Intermediate Hamiltonians for a Jaffe halo

In the continuum in three dimensions, H = −½∇² + V(r) (ħ = 1, unit mass), with V(r) = −10 ln(1 + 1/r). Bound the lowest level E with ℓ = 0 and with ℓ = 1, by splitting off a solvable Coulomb Hamiltonian H₀ and projecting the rest on N functions. Errors, in brackets, are relative to the binding energy.

Bounds are rounded outwards (lower ones down, upper ones up), and the Sturmians' κ and Z in the safe direction. Errors come from the printed numbers.

Write H = H₀ + W with W > 0. By Cauchy–Schwarz, W ≥ Σ|i⟩(B⁻¹)ᵢⱼ⟨j| for any N functions, where Bᵢⱼ = ⟨i|1/W|j⟩. Bazley takes H₀'s lowest eigenstates, so the levels are bounded below by those of an N×N matrix, but capped at the first level of H₀ that is left out. Ritz's upper bound uses ⟨i|W|j⟩ in place of B⁻¹. Integrals and eigenvalues are enclosed in interval arithmetic, and errors are measured from the middle of a validated node count's interval. The tables give that matrix's lowest eigenvalue, the cap, and the resulting bounds.

For ℓ = 0, −8.3528643 < E < −8.3528642, and the next level is between −3.981 and −3.980. The base potential −10.5/r leaves W = 10.5/r − 10 ln(1/r + 1). H₀'s levels begin −441/8, −441/32 and −49/8, and its first two reduced radial functions are r e^(−21r/2) and (1 − 21r/4)r e^(−21r/4). In the first, ⟨1/W⟩ ≈ 0.02026617, whose inverse 49.3433 replaces ⟨W⟩ ≈ 87.7222. For N = 2, with normalized functions, B ≈ [[0.02026617, −0.01076552], [−0.01076552, 0.1294430]] and B⁻¹ ≈ [[51.6240, 4.29347], [4.29347, 8.08249]].
N | matrix's lowest | cap | lower | Ritz | lower, next level
1 | −5.782 | −441/32 | −13.79 (65%) | 32.6 (490%) | −13.79 (246%)
2 | −9.032 | −49/8 | −9.04 (8.2%) | −8.00 (4.2%) | −6.13 (54%)
3 | −9.015 | −441/128 | −9.02 (8.0%) | −8.07 (3.4%) | −4.25 (6.8%)
4 | −9.014 | −2.205 | −9.02 (8.0%) | −8.07 (3.4%) | −4.22 (6.0%)
6 | −9.013 | −9/8 | −9.02 (8.0%) | −8.07 (3.4%) | −4.21 (5.8%)
The cap sets the lower bound on E at N = 1.

The deeper base −28/r, tuned for N = 6, has the levels −392, −98 and −392/9. In its lowest state, ⟨1/W⟩ ≈ 0.002050535, whose inverse 487.678 replaces ⟨W⟩ ≈ 752.457. For N = 2, with normalized functions, B ≈ [[0.002050535, −0.0008169552], [−0.0008169552, 0.008909157]] and B⁻¹ ≈ [[506.170, 46.4149], [46.4149, 116.500]].
N | matrix's lowest | cap | lower | Ritz | lower, next level
1 | 95.7 | −98 | −98.0 (1070%) | 361 (4420%) | −98.0 (2360%)
2 | −0.317 | −392/9 | −43.6 (422%) | 5.9 (171%) | −43.6 (995%)
3 | −7.925 | −24.5 | −24.5 (193%) | −7.20 (14%) | −24.5 (516%)
4 | −8.475 | −15.68 | −15.68 (88%) | −8.25 (1.2%) | −15.7 (294%)
6 | −8.484 | −8 | −8.49 (1.6%) | −8.274 (0.94%) | −8.00 (101%)
The cap sets the lower bound on E at N = 1, 2, 3 and 4.

Bound Coulomb states are not complete, but the Sturmians Sₙ, which are r e^(−κr) times Laguerre polynomials orthonormal in the weight 1/r, are. With a base −Z/r, they make H₀ + ½κ² diagonal, with entries κ(n + 1) − Z for n = 0, 1, …. Projecting W on Sₙ/r then proves E ≥ −½κ² if that diagonal plus B⁻¹ is positive, and no omitted entry is negative. Any Z ≥ 10 keeps W positive, and Z is taken about as large as the omitted entries allow. The Ritz column uses its own κ, at which −½κ² is its result. For N = 1, κ = 5.25 and Z = 10.5 give the entries −5.25 and 0, and B⁻¹ ≈ 7.08671 lifts the first to 1.8. For N = 2, κ = 4.08729 and Z = 12.2 give the entries −8.11271, −4.02542 and 0.06187. Then B ≈ [[0.1196006093, −0.01966074737], [−0.01966074737, 0.1428868436]], and the sum [[0.44194972, 1.1770923], [1.1770923, 3.1350889]] has determinant 5.4×10⁻⁶.
N | κ | Z | lower | Sturmian Ritz | time
1 | 5.25 | 10.5 | −13.79 (65%) | −7.06 (15%) | 80 ms
2 | 4.08729 | 12.2 | −8.35297 (0.0013%) | −8.3460 (0.082%) | 0.3 s
3 | 4.0872684 | 16.3 | −8.352882 (0.00021%) | −8.352838 (0.00031%) | 0.4 s
From below, two Sturmians beat the best result with six bound states.

For ℓ = 1, −4.6919759 < E < −4.6919758, and the next level is between −2.7043 and −2.7042. With the base −10.5/r, H₀'s levels begin −441/32, −49/8 and −441/128, and its first two reduced radial functions are r²e^(−21r/4) and (1 − 7r/4)r²e^(−7r/2). In the first, ⟨1/W⟩ ≈ 0.1002536, whose inverse 9.97470 replaces ⟨W⟩ ≈ 15.3140. For N = 2, with normalized functions, B ≈ [[0.100254, −0.0571577], [−0.0571577, 0.395394]] and B⁻¹ ≈ [[10.8706, 1.57144], [1.57144, 2.75629]].
N | matrix's lowest | cap | lower | Ritz | lower, next level
1 | −3.807 | −49/8 | −6.13 (31%) | 1.54 (133%) | −6.13 (127%)
2 | −4.7277 | −441/128 | −4.728 (0.77%) | −4.664 (0.60%) | −3.45 (28%)
3 | −4.72402 | −2.205 | −4.725 (0.70%) | −4.665 (0.57%) | −2.736 (1.2%)
4 | −4.7239 | −49/32 | −4.724 (0.68%) | −4.666 (0.55%) | −2.727 (0.84%)
6 | −4.7239 | −441/512 | −4.724 (0.68%) | −4.666 (0.55%) | −2.725 (0.77%)
The cap sets the lower bound on E at N = 1.

The deeper base −24/r, tuned for N = 6, has the levels −72, −32 and −18. In its lowest state, ⟨1/W⟩ ≈ 0.010378803, whose inverse 96.3502 replaces ⟨W⟩ ≈ 125.417. For N = 2, with normalized functions, B ≈ [[0.01037880, −0.004125924], [−0.004125924, 0.02860682]] and B⁻¹ ≈ [[102.2106, 14.74170], [14.74170, 37.08287]].
N | matrix's lowest | cap | lower | Ritz | lower, next level
1 | 24.35 | −32 | −32.0 (582%) | 53.5 (1240%) | −32.0 (1080%)
2 | −1.723 | −18 | −18.0 (284%) | −0.12 (97%) | −18.0 (566%)
3 | −4.465 | −11.52 | −11.52 (146%) | −4.31 (8.1%) | −11.52 (326%)
4 | −4.68910 | −8 | −8.00 (71%) | −4.6832 (0.19%) | −8.00 (196%)
6 | −4.692642 | −4.5 | −4.69265 (0.014%) | −4.69129 (0.015%) | −4.50 (66%)
The cap sets the lower bound on E at N = 1, 2, 3 and 4.

With Sturmians, the entries are κ(n + 2) − Z. For N = 1, κ = 3.5 and Z = 10.5 give the entries −3.5 and 0, and B⁻¹ ≈ 4.76500 lifts the first to 1.3. For N = 2, κ = 3.0633287 and Z = 12.2 give the entries −6.0733426, −3.0100139 and 0.0533148. Then B ≈ [[0.1600284820, −0.02650557316], [−0.02650557316, 0.1803387794]], and the sum [[0.33146217, 0.94135616], [0.94135616, 2.6734624]] has determinant 2.3×10⁻⁷.
N | κ | Z | lower | Sturmian Ritz | time
1 | 3.5 | 10.5 | −6.13 (31%) | −4.29 (8.6%) | 0.1 s
2 | 3.0633287 | 12.2 | −4.691992 (0.00034%) | −4.6908 (0.025%) | 0.3 s
From below, two Sturmians beat the best result with six bound states.